Five particles on a line with contact forces, of masses 2, 2, 2, 1 and ∞

In the 1D continuum (ħ = 1), five particles with masses 2, 2, 2, 1 and ∞ have
H = p₁²/4 + p₂²/4 + p₃²/4 + p₄²/2 + δ(x₁₂) + δ(x₁₃) − 4δ(x₁₅) + δ(x₂₃) − 4δ(x₂₅) − 4δ(x₃₅) − 2δ(x₄₅).
E is the bottom of the spectrum, with particle 5 fixed, with no exchange symmetry imposed. Here xᵢⱼ = xᵢ − xⱼ.

Final and intermediate bounds are rounded outwards (lower ones down, upper ones up). Percentage gaps come from the printed bounds.

1. Pairs. If the momentum k is conjugate to a separation x, the lowest level of ak² − gδ(x) is −g²/(4a). A sum of such terms is at least the sum of their minima, and repulsions can be dropped. If each particle splits its kinetic energy equally among its attractive pairs, they get a = 1/4, 1/4, 1/4, 1/2, and E ≥ −(3·16/(1/4) + 4/(1/2))/4 = −50.

2. Local energy. The kinks of ψ = exp(−(−|x₁₂| − |x₁₃| + 8|x₁₅| − |x₂₃| + 8|x₂₅| + 8|x₃₅| + 2|x₄₅|)) cancel every δ. With the particles in a given order, ψ decays along each gap at a rate that sums the coefficients across it. Let Q = Σ (change of rate at a particle)²/(its mass). With rates in units of 1, Hψ/ψ = −(1/2)Q. Up to symmetry the orders are
12345: rates 6, 14, 24, 26; Q = 6²/2 + 8²/2 + 10²/2 + 2² = 104
12354: rates 6, 14, 24, 2; Q = 6²/2 + 8²/2 + 10²/2 + 2² = 104
12435: rates 6, 14, 16, 26; Q = 6²/2 + 8²/2 + 2² + 10²/2 = 104
12453: rates 6, 14, 16, 6; Q = 6²/2 + 8²/2 + 2² + 6²/2 = 72
12534: rates 6, 14, 8, 2; Q = 6²/2 + 8²/2 + 6²/2 + 2² = 72
12543: rates 6, 14, 8, 6; Q = 6²/2 + 8²/2 + 2² + 6²/2 = 72
14235: rates 6, 8, 16, 26; Q = 6²/2 + 2² + 8²/2 + 10²/2 = 104
14253: rates 6, 8, 16, 6; Q = 6²/2 + 2² + 8²/2 + 6²/2 = 72
15234: rates 6, 16, 8, 2; Q = 6²/2 + 8²/2 + 6²/2 + 2² = 72
41235: rates 2, 8, 16, 26; Q = 2² + 6²/2 + 8²/2 + 10²/2 = 104
By Barta's inequality a worst order, 12345, gives E ≥ −(1/2)·104 = −52.

3. The same ψ as a trial state. An order's weight is its relative multiplicity (1 unless marked) over the product of its rates:
Σ weights = 1/52416 + 1/4032 + 1/34944 + 1/8064 + 1/1344 + 1/4032 + 1/19968 + 1/4608 + 1/1536 + 1/6656 = 5/2016 ≤ 0.0024802,
Σ weights·Q = 104/52416 + 104/4032 + 104/34944 + 72/8064 + 72/1344 + 72/4032 + 104/19968 + 72/4608 + 72/1536 + 104/6656 = 7/36 ≥ 0.19444,
so E ≤ −(1/2)·0.19444/0.0024802 ≤ −39.19.

Result: −50 ≤ E ≤ −39.19. Relative to the trial state's total binding, 39.19, the gaps are 27.6% (equal shares) and 32.7% (local energy). Orders equivalent to 12345 hold 0.77% of ψ², and those equivalent to 12534, with the largest weight, hold 30.0%.

The same argument bounds each pair of fragments. Their largest Q (0 for one without attraction) add up to one of these values, each shown for one split:
2345 and 1: 7²/2 + 9²/2 + 2² = 69
1235 and 4: 6²/2 + 8²/2 + 10²/2 = 100
1234 and 5: 0
345 and 12: 8²/2 + 2² = 36
235 and 14: 7²/2 + 9²/2 = 65
234 and 15: 8²/2 = 32
123 and 45: 2² = 4
So the break-up threshold is at least −(1/2)·100 = −50, which is too low for −39.19 to prove binding.

Second case. Five particles with masses 2, 2, 2, 1 and ∞ have
H = p₁²/4 + p₂²/4 + p₃²/4 + p₄²/2 − δ(x₁₂) − δ(x₁₃) − δ(x₁₄) − 2δ(x₁₅) − δ(x₂₃) − δ(x₂₄) − 2δ(x₂₅) − δ(x₃₄) − 2δ(x₃₅) − 3δ(x₄₅).

1. Pairs. If each particle splits its kinetic energy equally among its pairs, they get a = 1/8, 1/8, 3/16, 1/16, 1/8, 3/16, 1/16, 3/16, 1/16, 1/8, and E ≥ −(3/(1/8) + 3/(3/16) + 3·4/(1/16) + 9/(1/8))/4 = −76.

2. Local energy. The kinks of ψ = exp(−(1/3)(3|x₁₂| + 3|x₁₃| + 2|x₁₄| + 12|x₁₅| + 3|x₂₃| + 2|x₂₄| + 12|x₂₅| + 2|x₃₄| + 12|x₃₅| + 9|x₄₅|)) cancel every δ. With rates in units of 1/3, Hψ/ψ = −(1/18)Q. Up to symmetry the orders are
12345: rates 20, 34, 42, 45; Q = 20²/2 + 14²/2 + 8²/2 + 3² = 339
12354: rates 20, 34, 42, 15; Q = 20²/2 + 14²/2 + 8²/2 + 15² = 555
12435: rates 20, 34, 41, 45; Q = 20²/2 + 14²/2 + 7² + 4²/2 = 355
12453: rates 20, 34, 41, 20; Q = 20²/2 + 14²/2 + 7² + 20²/2 = 547
12534: rates 20, 34, 31, 15; Q = 20²/2 + 14²/2 + 16²/2 + 15² = 651
12543: rates 20, 34, 31, 20; Q = 20²/2 + 14²/2 + 11² + 20²/2 = 619
14235: rates 20, 31, 41, 45; Q = 20²/2 + 11² + 10²/2 + 4²/2 = 379
14253: rates 20, 31, 41, 20; Q = 20²/2 + 11² + 10²/2 + 20²/2 = 571
15234: rates 20, 41, 31, 15; Q = 20²/2 + 10²/2 + 16²/2 + 15² = 603
41235: rates 15, 31, 41, 45; Q = 15² + 16²/2 + 10²/2 + 4²/2 = 411
By Barta's inequality the worst order, 12534, gives E ≥ −(1/18)·651 = −217/6 ≥ −36.17.

3. The same ψ as a trial state.
Σ weights = 1/1285200 + 1/428400 + 1/1254600 + 1/557600 + 1/316200 + 1/421600 + 1/1143900 + 1/508400 + 1/381300 + 1/857925 ≤ 0.000017867,
Σ weights·Q = 339/1285200 + 555/428400 + 355/1254600 + 547/557600 + 651/316200 + 619/421600 + 379/1143900 + 571/508400 + 603/381300 + 411/857925 ≥ 0.0098652,
so E ≤ −(1/18)·0.0098652/0.000017867 ≤ −30.67.

Result: −36.17 ≤ E ≤ −30.67. Relative to the trial state's total binding, 30.67, the gaps are 148% (equal shares) and 17.9% (local energy). Orders equivalent to 12534 hold 17.7% of ψ².

The same argument bounds each pair of fragments. Their largest Q add up to one of these values, each shown for one split:
2345 and 1: 17²/2 + 13²/2 + 13² = 398
1235 and 4: 18²/2 + 12²/2 + 18²/2 = 396
1234 and 5: 8²/2 + 2²/2 + 4²/2 + 6² = 78
345 and 12: 14²/2 + 11² + 3²/2 + 3²/2 = 228
235 and 14: 15²/2 + 15²/2 + 2²/2 + 2² = 231
234 and 15: 5²/2 + 1²/2 + 4² + 12²/2 = 101
123 and 45: 6²/2 + 6²/2 + 9² = 117
So the break-up threshold is at least −(1/18)·398 ≥ −22.12, and the cluster is bound by at least 8.55.

Third case. Five particles with masses 2, 2, 2, 1 and ∞ have
H = p₁²/4 + p₂²/4 + p₃²/4 + p₄²/2 − 2δ(x₁₂) − 2δ(x₁₃) − 4δ(x₁₄) − 2δ(x₂₃) − 4δ(x₂₄) − 4δ(x₃₄) − δ(x₄₅).

1. Pairs. If each particle splits its kinetic energy equally among its attractive pairs, they get a = 1/6, 1/6, 5/24, 1/6, 5/24, 5/24, 1/8, and E ≥ −(3·4/(1/6) + 3·16/(5/24) + 1/(1/8))/4 = −77.6.

2. Local energy. The kinks of ψ = exp(−(1/3)(6|x₁₂| + 6|x₁₃| + 8|x₁₄| + 6|x₂₃| + 8|x₂₄| + 8|x₃₄| + 3|x₄₅|)) cancel every δ. With rates in units of 1/3, Hψ/ψ = −(1/18)Q. Up to symmetry the orders are
12345: rates 20, 28, 24, 3; Q = 20²/2 + 8²/2 + 4²/2 + 21² = 681
12354: rates 20, 28, 24, 27; Q = 20²/2 + 8²/2 + 4²/2 + 27² = 969
12435: rates 20, 28, 23, 3; Q = 20²/2 + 8²/2 + 5² + 20²/2 = 457
12453: rates 20, 28, 23, 20; Q = 20²/2 + 8²/2 + 5² + 20²/2 = 457
12534: rates 20, 28, 31, 27; Q = 20²/2 + 8²/2 + 4²/2 + 27² = 969
12543: rates 20, 28, 31, 20; Q = 20²/2 + 8²/2 + 11² + 20²/2 = 553
14235: rates 20, 31, 23, 3; Q = 20²/2 + 11² + 8²/2 + 20²/2 = 553
14253: rates 20, 31, 23, 20; Q = 20²/2 + 11² + 8²/2 + 20²/2 = 553
15234: rates 20, 23, 31, 27; Q = 20²/2 + 8²/2 + 4²/2 + 27² = 969
41235: rates 27, 31, 23, 3; Q = 27² + 4²/2 + 8²/2 + 20²/2 = 969
By Barta's inequality a worst order, 12354, gives E ≥ −(1/18)·969 = −323/6 ≥ −53.84.

3. The same ψ as a trial state.
Σ weights = 1/40320 + 1/362880 + 1/38640 + 1/257600 + 1/468720 + 1/347200 + 1/42780 + 1/285200 + 1/385020 + 1/57753 = 11/100800 ≤ 0.00010913,
Σ weights·Q = 681/40320 + 969/362880 + 457/38640 + 457/257600 + 969/468720 + 553/347200 + 553/42780 + 553/285200 + 969/385020 + 969/57753 = 159/2240 ≥ 0.070982,
so E ≤ −(1/18)·0.070982/0.00010913 ≤ −36.13.

Result: −53.84 ≤ E ≤ −36.13. Relative to the trial state's total binding, 36.13, the gaps are 115% (equal shares) and 49.0% (local energy). Orders equivalent to 12354 hold 2.5% of ψ², and those equivalent to 12435, with the largest weight, hold 23.7%.

The same argument bounds each pair of fragments. Their largest Q add up to one of these values, each shown for one split:
2345 and 1: 14²/2 + 2²/2 + 19² = 461
1235 and 4: 12²/2 + 12²/2 = 144
1234 and 5: 20²/2 + 8²/2 + 4²/2 + 24² = 816
345 and 12: 8²/2 + 11² + 6²/2 + 6²/2 = 189
235 and 14: 6²/2 + 6²/2 + 8²/2 + 8² = 132
234 and 15: 14²/2 + 2²/2 + 16² = 356
123 and 45: 12²/2 + 12²/2 + 3² = 153
So the break-up threshold is at least −(1/18)·816 ≥ −45.34, which is too low for −36.13 to prove binding.